Choosing N-representability conditions beyond P, Q and G: 6 electrons in 6 orbitals of thiazole with its C2–H7 bond stretched to 2.55 Å

Thiazole (C₃H₃NS, SMILES c1cscn1, with its heavy atoms numbered from the left), with its C2–H7 bond stretched from 1.07 to 2.55 Å. Bond lengths in Å: C1–C2 1.36; C4–N 1.28. We keep 6 electrons in 6 atom-centred combinations of RHF/6-31G orbitals, and freeze the other 38. They are 1 = sp(C2→H7), 2 = s(H7), 3 = p(C4), 4 = p(N), 5 = p(C1), 6 = p(C2).

H = Σ h_pq E_pq + ½ Σ (pq|rs)(E_pq E_rs − δ_qr E_ps), where E_pq = a_p†a_q + b_p†b_q, and a and b annihilate up and down electrons. Our bounds are for this finite model, defined by these rounded integrals, with h_pq = h_qp, (pq|rs) = (qp|rs) = (rs|pq) and all others zero. All energies are in millihartree.
h11 = −1945, h22 = −1321, h33 = −1462, h44 = −1721, h55 = −1734, h66 = −1842, h12 = −33, h34 = −160, h35 = −20, h36 = 37, h45 = −128, h46 = −18, h56 = −143
(11|11) = 636, (11|22) = 259, (11|33) = 192, (11|44) = 198, (11|55) = 291, (11|66) = 533, (22|22) = 611, (22|33) = 114, (22|44) = 117, (22|55) = 153, (22|66) = 210, (33|33) = 585, (33|44) = 340, (33|55) = 222, (33|66) = 212, (44|44) = 732, (44|55) = 333, (44|66) = 215, (55|55) = 614, (55|66) = 321, (66|66) = 599
(12|12) = 6, (15|15) = 2, (16|16) = 49, (26|26) = 1, (34|34) = 5, (35|35) = 1, (36|36) = 1, (45|45) = 4, (46|46) = 1, (56|56) = 5
(11|12) = −14, (11|34) = −2, (11|36) = −3, (11|45) = −3, (11|46) = 5, (11|56) = −8, (22|12) = −13, (22|34) = −1, (22|36) = −1, (22|45) = −1, (22|46) = 1, (33|12) = −4, (33|34) = −3, (33|35) = 5, (33|36) = −1, (33|45) = −1, (33|46) = 1, (33|56) = −2, (44|12) = −6, (44|34) = −4, (44|35) = 8, (44|36) = −2, (44|45) = −16, (44|46) = 12, (44|56) = −2, (55|12) = −7, (55|34) = 1, (55|35) = 8, (55|36) = −2, (55|45) = −11, (55|46) = 5, (55|56) = −2, (66|12) = −17, (66|34) = −2, (66|36) = −2, (66|45) = −3, (66|46) = 6, (66|56) = −5
(12|56) = 1, (13|16) = −1, (15|16) = −4, (34|36) = −1, (34|45) = 1, (34|56) = 1, (35|36) = −1, (36|46) = −1, (36|56) = −1, (45|46) = −1

How cheaply can we bound the energy E of the lowest singlet to within 0.4? The variational 2-RDM (two-electron reduced density matrix) lower bound, or bootstrap, is a semidefinite program. Its unknowns are the one- and two-body moments (expectation values), and it minimizes ⟨H⟩ under conditions that the true state meets. The moments that it finds, the minimizer, need not be those of any state. They can be taken real, and averaged over spin rotations and the changes of orbitals' signs that leave H unchanged. We start with the sum rules ⟨N⟩ = 6, ⟨E_pq N⟩ = 6⟨E_pq⟩ and ⟨S²⟩ = 0, and with ⟨O†O⟩ ≥ 0 for every O that removes two electrons (the P condition), adds two (Q) or moves one (G). At each step we try further conditions, going on to larger ones, up to a limit, if none gains much. We shortlist them by their results, and from that list keep the cheapest that meets the target, or else the cheapest that gains at least nine tenths as much as the best.

For orbital 1, say, α1 = a1†a1, β1 = b1†b1, α1′ = 1 − α1, n1 = E11, m1 = 2 − n1, q1 = n1 − 1, S1 is its spin, and s1 projects on single occupation. A configuration lists the number of electrons in each orbital. The upper bound comes from a trial state, here the lowest singlet eigenvector, at −6871.782. Its main configurations, with their weights rounded down, are 111111 37.8%, 110211 9.9%, 111120 7.8%, 111102 6.9%, 112011 5.6%, 110202 3.0%. Numbers are computed in floating point unless they are called proved. Proved bounds are rounded outwards. Unproved energies and gains can be off by 1 in their last digit, as we round them so that they add up. Working uses the printed numbers, an expectation value given without working uses the unrounded moments, and a 0 may be a small number rounded.

Step 1. P, Q and G give −6879.615, which leaves a gap of 7.833. We show a few of the moments, rounded, in units of 10⁻⁴. We mostly pick ones that differ a lot from the trial state's, or that a test below depends on.
moment | meaning | trial state | minimizer
q1 | excess electrons in sp(C2→H7) | 181 | 225
q2 | excess electrons in s(H7) | −181 | −137
S1·S3 | spin correlation of sp(C2→H7) and p(C4) | −301 | −546
S1·S6 | spin correlation of sp(C2→H7) and p(C2) | 664 | 890
E54 | an electron from p(N) to p(C1) | 4108 | 4220
E61² | a pair from sp(C2→H7) to p(C2) | −36 | −94
E61E25 | electrons from sp(C2→H7) to p(C2) and from p(C1) to s(H7) | −2629 | −2762
Against the trial state, the minimizer changes the terms of H that move no electrons by −13.52. Among the others, it saves most on moving an electron from p(N) to p(C1) (−3.49).

Erdahl's T1 condition is ⟨O†O + OO†⟩ ≥ 0 for any sum O of products of three annihilators. The three-body terms cancel. T2 is like T1, but for products of a creator followed by two annihilators. The negative eigenvalues of the whole T1 matrix, over spin orbitals, add up to −3311 in those units, with most weight on products of the orbitals 156 (8%), 126 (7%), 123 (6%) and 125 (5%). Those of T2 add up to −14890, led by 1†12 (3%), 2†12 (3%), 1†26 (2%) and 5†34 (2%).

To find the numbered tests, we scan thousands of simple inequalities at the minimizer, and pick a few that it breaks, favouring short ones with a large estimated gain.

(1) X = q1 + q2, the electrons in sp(C2→H7) and s(H7) less 2, takes integer values, so X² ≥ X.
⟨X⟩ = ⟨q1 + q2⟩ = 225 + (−137) = 88
⟨X²⟩ = ⟨2 − s1 − s2 + 2 q1q2⟩ = 20000 − 8730 − 8748 + 2(−1256) = 10
⟨½X(X − 1)⟩ = ½(10) − ½(88) = −39, which is impossible. The trial state gives 2.2.

(2) This tests the amplitude for moving two electrons from sp(C2→H7) and p(C1) to s(H7) and p(C2) with the T2 operators u = E52a2, v = E61a2 and w = E32a2, writing (u,v) for ⟨u†v + vu†⟩.
(u,u) = ⟨½ − ½ s2 − ½ q2q5⟩ = 5000 − ½(8748) − ½(−123) = 687.5
(v,v) = ⟨½ + ½ q1q2 − ½ q1q6 − ½ q2q6 − 2 S1·S6⟩ = 5000 + ½(−1256) − ½(−256) − ½(245) − 2(890) = 2597.5
(w,w) = ⟨½ − ½ s2 − ½ q2q3⟩ = 5000 − ½(8748) − ½(−82) = 667
(u,v) = ⟨½ E61E25⟩ = ½(−2762) = −1381
(u,w) = ⟨−½ E53q2⟩ = −½(152) = −76
(v,w) = ⟨½ E61E23⟩ = ½(1145) = 572.5
For O = 7u + 4v − 2w, (O,O) = 49(687.5) + 16(2597.5) + 4(667) + 56(−1381) − 28(−76) − 16(572.5) = −6452.5, which is impossible. The trial state gives 3395. Mixing in 6452.5/9847.5 ≈ 66% of the trial state would repair it, so alone it can close at most that much of the gap.

T2′ extends T2 by letting each of its two squares add its own single annihilators, on any of the same orbitals, to O. Braces limit O to some orbitals. Three sets in braces give the orbitals for each of O's three factors. Doublet or quartet limits O to that spin. We can ask that a few orbitals have a positive reduced density matrix, with only the electron numbers and spins that the other orbitals can complete. Its higher moments are new unknowns, shared with any other condition on those orbitals.
A condition's cost is its number of Lagrange multipliers: one for an equation or inequality, and r(r + 1)/2 for each spin block with r rows, which makes 2034 for P, Q and G. Its least eigenvalue is that of its matrix at the current minimizer, in the moments' units, with a row for each distinct product of operators. Its gain is the rise in the bound when we add it and solve again. A density matrix has a row for each allowed state. Higher moments are chosen to make the least eigenvalue as large as possible, even where kept conditions share them.
To search for good orbitals for a type of condition, we estimate the gains of many choices, solve with up to three of the most promising, and list the best. Other candidates may just take the orbitals of a numbered test. In all we solve with 20 conditions, and list 10.
condition | cost | least eigenvalue | gain
(2) alone | 1 | – | 0.499
(1) for every choice of orbitals | 15 | – | 0.215
density matrix of {1,2} | 15 | −8.0 | 0.258
T1 on {1,2,6} | 37 | −36 | 0.399
quartet T2 on {1,2,6} | 45 | −78 | 0.614
T2 on {3,5,6}†{2}{1,2} | 51 | −111 | 0.907
T2 on {3,4,5,6}†{2}{1,2} | 88 | −114 | 1.057
density matrix of {3,4,5} | 105 | −6.0 | 2.251
T2′ on {5,6}†{2}{1,2} | 108 | −92 | 0.586
T1 on {3,4,5,6} | 220 | −78 | 2.909
We keep T1 on {3,4,5,6}, and the gap falls to 4.924.

Step 2.
moment | meaning | trial state | minimizer
S1·S4 | spin correlation of sp(C2→H7) and p(N) | 132 | −47
S1·S6 | spin correlation of sp(C2→H7) and p(C2) | 664 | 842
S2·S4 | spin correlation of s(H7) and p(N) | −119 | 49
E54 | an electron from p(N) to p(C1) | 4108 | 4150
E61E25 | electrons from sp(C2→H7) to p(C2) and from p(C1) to s(H7) | −2629 | −2752

The negative eigenvalues of T1 add up to −2412, led by 156 (9%), 126 (8%), 125 (6%) and 256 (6%). Those of T2 add up to −11826, led by 1†12 (4%), 2†12 (4%), 2†13 (3%) and 1†26 (3%).

(3) This tests the amplitude for moving two electrons from sp(C2→H7) and p(C1) to s(H7) and p(C2) with the T2 operators u = E61a2, v = E52a2 and w = E62a1.
(u,u) = ⟨½ + ½ q1q2 − ½ q1q6 − ½ q2q6 − 2 S1·S6⟩ = 2690
(v,v) = ⟨½ − ½ s2 − ½ q2q5⟩ = 677
(w,w) = ⟨½ + ½ q1q2 − ½ q1q6 − ½ q2q6 − 2 S2·S6⟩ = 6182
(u,v) = ⟨½ E61E25⟩ = −1376
(u,w) = ⟨−¼ − ¼ q1q2 + ¼ q1q6 + ¼ q2q6 − S1·S2 + S1·S6 + S2·S6⟩ = 4244
(v,w) = ⟨−½ E21E65 − ½ E61E25⟩ = −1775
For O = 5u + 4v − 2w, (O,O) = 25(2690) + 16(677) + 4(6182) + 40(−1376) − 20(4244) − 16(−1775) = −8710, which is impossible. The trial state gives 2866. So alone it can close at most 8710/11576 ≈ 75% of the gap.

We solve with 14 conditions, and list 8.
condition | cost | least eigenvalue | gain
(3) alone | 1 | – | 0.808
(3) with any coefficients | 6 | −221 | 0.860
doublet T2 on {4,5,6}†{2}{1,2} | 45 | −105 | 1.149
T2′ on {1,2} | 81 | 0.22 | 0.000
density matrix of {3,4,5} | 105 | −0.51 | 0.257
T2′ on {5,6}†{2}{1,2} | 108 | −95 | 0.865
T1 on {1,2,5,6} | 220 | −99 | 1.380
quartet T2 on {1,2,5,6} | 300 | −105 | 1.592
The last addition has cut the gain of the density matrix of {3,4,5} from 2.251 to 0.257. We keep quartet T2 on {1,2,5,6}, and the gap falls to 3.332.

Step 3.
moment | meaning | trial state | minimizer
S1·S4 | spin correlation of sp(C2→H7) and p(N) | 132 | −230
S2·S3 | spin correlation of s(H7) and p(C4) | 256 | −57
E54 | an electron from p(N) to p(C1) | 4108 | 4151
E21E43 | electrons from sp(C2→H7) to s(H7) and from p(C4) to p(N) | 5490 | 6433
E31E62 | electrons from sp(C2→H7) to p(C4) and from s(H7) to p(C2) | −68 | −641

The negative eigenvalues of T1 add up to −3247, led by 113 (6%), 224 (5%), 256 (5%) and 114 (5%). Those of T2 add up to −15050, led by 2†13 (4%), 1†24 (3%), 2†14 (3%) and 1†12 (3%).

(4) This tests the amplitude for moving two electrons from sp(C2→H7) and s(H7) to p(C4) and p(C2) with the T1 operators u = a1b1a2 and v = a1b3a6.
(u,u) = ⟨α1β1α2 + α1′β1′α2′⟩ = ⟨½ − ½ s1 + ½ q1q2⟩ = 5000 − ½(8705) + ½(−1294) = 0.5
(v,v) = ⟨α1β3α6 + α1′β3′α6′⟩ = ⟨¼ + ¼ q1q3 + ¼ q1q6 + ¼ q3q6 − ⅓ S1·S3 + ⅓ S1·S6 − ⅓ S3·S6⟩ = 2500 + ¼(127) + ¼(−284) + ¼(−644) − ⅓(−26) + ⅓(771) − ⅓(−1348) ≈ 3015
(u,v) = ⟨a6†b3†b1a2⟩ = ⟨⅓ E31E62 + ⅙ E61E32⟩ = ⅓(−641) + ⅙(−299) = −263.5
For O = 17u + v, (O,O) = 289(0.5) + 3015 + 34(−263.5) = −5799.5, which is impossible. The trial state gives 2422. So alone it can close at most 5799.5/8221.5 ≈ 71% of the gap.

(5) This tests the amplitude for moving two electrons from sp(C2→H7) and p(C4) to s(H7) and p(N) with the T2 operators u = E32a2, v = E51a1, w = E41a2 and x = E42a1.
(u,u) = ⟨½ − ½ s2 − ½ q2q3⟩ = 711
(v,v) = ⟨½ − ½ s1 − ½ q1q5⟩ = 585
(w,w) = ⟨½ + ½ q1q2 − ½ q1q4 − ½ q2q4 − 2 S1·S4⟩ = 4814
(x,x) = ⟨½ + ½ q1q2 − ½ q1q4 − ½ q2q4 − 2 S2·S4⟩ = 3936
(u,v) = 0
(u,w) = ⟨½ E41E23⟩ = −1657
(u,x) = ⟨−½ E21E43 − ½ E41E23⟩ = −1559
(v,w) = ⟨−½ E21E54 − ½ E51E24⟩ = −943
(v,x) = ⟨½ E51E24⟩ = −816
(w,x) = ⟨−¼ − ¼ q1q2 + ¼ q1q4 + ¼ q2q4 − S1·S2 + S1·S4 + S2·S4⟩ = 4172
For O = 4u + 3v + w + x, (O,O) = 16(711) + 9(585) + 4814 + 3936 + 24(0) + 8(−1657) + 8(−1559) + 6(−943) + 6(−816) + 2(4172) = −2547, which is impossible. The trial state gives 2617. So alone it can close at most 2547/5164 ≈ 49% of the gap.

We solve with 12 conditions, and list 7.
condition | cost | least eigenvalue | gain
(5) alone | 1 | – | 0.028
(4) alone | 1 | – | 0.060
quartet T2 on {1,2,3} | 45 | 24 | 0.000
T2′ on {1,2} | 81 | −0.26 | 0.003
doublet T2 on {3,4,5,6}†{1,2}{1,2} | 136 | −188 | 0.764
T1 on {1,2,3,6} | 220 | −46 | 0.208
T1 on {1,2,5,6} | 220 | −20 | 0.335
We keep doublet T2 on {3,4,5,6}†{1,2}{1,2}, and the gap falls to 2.568.

Step 4.
moment | meaning | trial state | minimizer
S1·S4 | spin correlation of sp(C2→H7) and p(N) | 132 | −215
S2·S3 | spin correlation of s(H7) and p(C4) | 256 | −59
E54 | an electron from p(N) to p(C1) | 4108 | 4151
E31E62 | electrons from sp(C2→H7) to p(C4) and from s(H7) to p(C2) | −68 | −470
E51E62 | electrons from sp(C2→H7) to p(C1) and from s(H7) to p(C2) | 125 | 614
Against the trial state, the minimizer changes the terms of H that move no electrons by −3.40. Among the others, it saves most on moving an electron from p(N) to p(C1) (−1.28), then a pair from sp(C2→H7) to p(C2) (−0.78).

The negative eigenvalues of T1 add up to −1252, led by 156 (6%), 256 (6%), 134 (6%) and 122 (6%). Those of T2 add up to −5525, led by 1†12 (3%), 1†56 (3%), 2†12 (3%) and 2†56 (3%).

(6) This tests the amplitude for moving two electrons from sp(C2→H7) and s(H7) to p(C1) and p(C2) with the T1 operators u = a1a2b2, v = a1b1a2, w = a2a3b6 and x = a2a5b6.
(u,u) = ⟨α1α2β2 + α1′α2′β2′⟩ = ⟨½ − ½ s2 + ½ q1q2⟩ = 5
(v,v) = ⟨α1β1α2 + α1′β1′α2′⟩ = ⟨½ − ½ s1 + ½ q1q2⟩ = 21
(w,w) = ⟨α2α3β6 + α2′α3′β6′⟩ = ⟨¼ + ¼ q2q3 + ¼ q2q6 + ¼ q3q6 + ⅓ S2·S3 − ⅓ S2·S6 − ⅓ S3·S6⟩ = 3103
(x,x) = ⟨α2α5β6 + α2′α5′β6′⟩ = ⟨¼ + ¼ q2q5 + ¼ q2q6 + ¼ q5q6 + ⅓ S2·S5 − ⅓ S2·S6 − ⅓ S5·S6⟩ = 3819
(u,v) = ⟨b2†b1 − b2†b1α1 − b2†b1α2⟩ = ⟨−½ E21n2 + ½ E21m1⟩ = −8
(u,w) = ⟨−a3†b6†b2a1⟩ = ⟨−⅓ E31E62 − ⅙ E61E32⟩ = 193
(u,x) = ⟨−a5†b6†b2a1⟩ = ⟨−⅓ E51E62 − ⅙ E61E52⟩ = −266
(v,w) = ⟨a3†b6†b1a1⟩ = ⟨½ E31E61⟩ = 30
(v,x) = ⟨a5†b6†b1a1⟩ = ⟨½ E51E61⟩ = −16
(w,x) = ⟨−a5†a3 + a5†a3α2 + a5†a3β6⟩ = ⟨⅙ E53q2 + ⅓ E53q6 − ⅙ E23E52 + ⅙ E63E56⟩ = −320
For O = 19u + 4v − w + x, (O,O) = 361(5) + 16(21) + 3103 + 3819 + 152(−8) − 38(193) + 38(−266) − 8(30) + 8(−16) − 2(−320) = −9323, which is impossible. The trial state gives 4809. So alone it can close at most 9323/14132 ≈ 66% of the gap.

We solve with 13 conditions, and list 7.
condition | cost | least eigenvalue | gain
(6) alone | 1 | – | 0.117
(6) with any coefficients | 10 | −25 | 0.151
T1 on {1,2,6} | 37 | −8.3 | 0.021
T2′ on {1,2} | 81 | 4.8 | 0.000
T1 on {1,2,5,6} | 220 | −29 | 0.172
quartet T2 on {2,4,5,6} | 300 | −9.2 | 0.035
density matrices of {1,2,3}, {1,2,6} and {3,4,5} | 315 | −2.2 | 0.836
We keep the density matrices of {1,2,3}, {1,2,6} and {3,4,5}, and the gap falls to 1.732.

Step 5.
moment | meaning | trial state | minimizer
S1·S4 | spin correlation of sp(C2→H7) and p(N) | 132 | −116
S2·S3 | spin correlation of s(H7) and p(C4) | 256 | 57
S2·S4 | spin correlation of s(H7) and p(N) | −119 | 133
E54 | an electron from p(N) to p(C1) | 4108 | 4144
E61² | a pair from sp(C2→H7) to p(C2) | −36 | −101

The negative eigenvalues of T1 add up to −1283, led by 134 (9%), 256 (9%), 156 (8%) and 346 (6%). Those of T2 add up to −4671, led by 1†12 (4%), 1†56 (3%), 2†12 (3%) and 6†12 (3%).

We solve with 21 conditions, and list 9.
condition | cost | least eigenvalue | gain
T2′ on {1,2} | 81 | 4.3 | 0.000
doublet T2 on {1}†{3,4,6}{3,4,5,6} | 120 | −34 | 0.021
T1 on {1,2,5,6} | 220 | −2.9 | 0.002
T1 on {1,3,5,6} | 220 | −26 | 0.026
quartet T2 on {3,4,5,6} | 300 | −3.7 | 0.033
T2′ on {1,2}†{6}{3,4,5} | 321 | −33 | 0.023
T2 on {1,2}†{3,4,5}{3,4,5,6} | 543 | −70 | 0.153
density matrix of {3,4,5,6} | 860 | −0.65 | 0.753
T1 on {1,3,4,5,6} | 875 | −44 | 0.149
We keep the density matrix of {3,4,5,6}, and the gap falls to 0.979.

Step 6.
moment | meaning | trial state | minimizer
q1q2 | excess electrons in sp(C2→H7) times excess electrons in s(H7) | −1275 | −1283
S1·S3 | spin correlation of sp(C2→H7) and p(C4) | −301 | −393
S2·S3 | spin correlation of s(H7) and p(C4) | 256 | 315
E54 | an electron from p(N) to p(C1) | 4108 | 4134
E31E61 | electrons from sp(C2→H7) to p(C4) and from sp(C2→H7) to p(C2) | 1 | 106

The negative eigenvalues of T1 add up to −605, led by 156 (11%), 134 (7%), 234 (7%) and 256 (6%). Those of T2 add up to −2406, led by 1†12 (6%), 2†12 (5%), 1†56 (3%) and 6†12 (3%).

(7) This tests the amplitude for moving a pair from sp(C2→H7) to s(H7) with the T2′ operators u = q1a6, v = q2a6, w = E31a1 and x = E32a2.
(u,u) = ⟨1 − s1⟩ = 1287
(v,v) = ⟨1 − s2⟩ = 1287
(w,w) = ⟨½ − ½ s1 − ½ q1q3⟩ = 607
(x,x) = ⟨½ − ½ s2 − ½ q2q3⟩ = 681
(u,v) = ⟨q1q2⟩ = −1283
(u,w) = ⟨−E31E61⟩ = −106
(u,x) = 0
(v,w) = 0
(v,x) = ⟨−E32E62⟩ = −21
(w,x) = ⟨½ E21²⟩ = 612
For O = 6u + 6v + 5w − 4x, (O,O) = 36(1287) + 36(1287) + 25(607) + 16(681) + 72(−1283) + 60(−106) − 48(0) + 60(0) − 48(−21) − 40(612) = −3473, which is impossible. The trial state gives 1793. So alone it can close at most 3473/5266 ≈ 66% of the gap.

We solve with 25 conditions, and list 12. From a long list like this one we also drop some at random, but never the best of all.
condition | cost | least eigenvalue | gain
(7) alone | 1 | – | 0.005
(7) with any coefficients | 10 | −31 | 0.007
density matrices of {1,2,4} and {1,2,5} | 210 | −0.01 | 0.001
quartet T2 on {1,2,3,6} | 300 | −18 | 0.007
T2 on {1,2}†{3,4,5}{3,4,5,6} | 543 | −43 | 0.044
T2′ on {1,2,3} | 606 | 0.27 | 0.000
density matrix of {1,2,5,6} | 860 | −0.76 | 0.476
T1 on {1,3,4,5,6} | 875 | −32 | 0.049
T2′ on {1,2,5,6}†{1,2}{1,5,6} | 1588 | −13 | 0.096
density matrices of {1,2,5,6} and {1,4,5,6} | 1720 | −0.92 | 0.756
all of T1 | 2695 | −48 | 0.151
T2 on {1,2,5,6}†{1,2,3}{1,2,3,5,6} | 4236 | −22 | 0.144
We keep the density matrices of {1,2,5,6} and {1,4,5,6}, and the gap falls to 0.223.

These six additions cost 3551, and meet the target. Leaving out each addition in turn would lose 0.000, 0.000, 0.034, 0.000, 0.268 and 0.756. So the density matrices of {1,2,3}, {1,2,6} and {3,4,5}, the costliest that the target can spare, could now be dropped, which would save 315 and leave a gap of 0.223. For comparison, P, Q and G would leave 1.771 with all of T1 at a cost of 2695, or 0.268 with all of T2′ at a cost of 30201.

For the conditions that we kept, the Lagrange multipliers write H as a constant plus terms with nonnegative expectation values (a sum-of-squares certificate, too long to print). Rounding them and the trial state, checking in exact arithmetic and rounding the result outwards proves −6872.006 ≤ E ≤ −6871.782.
Evaluating the certificate in the trial state shows where the remaining gap is, rounded so as to add up: 0.037 in P, 0.028 in Q, 0.060 in G, 0.035 in doublet T2 on {3,4,5,6}†{1,2}{1,2}, 0.017 in the density matrix of {3,4,5,6} and 0.046 in the density matrices of {1,2,5,6} and {1,4,5,6}. The other conditions have under 0.001 each.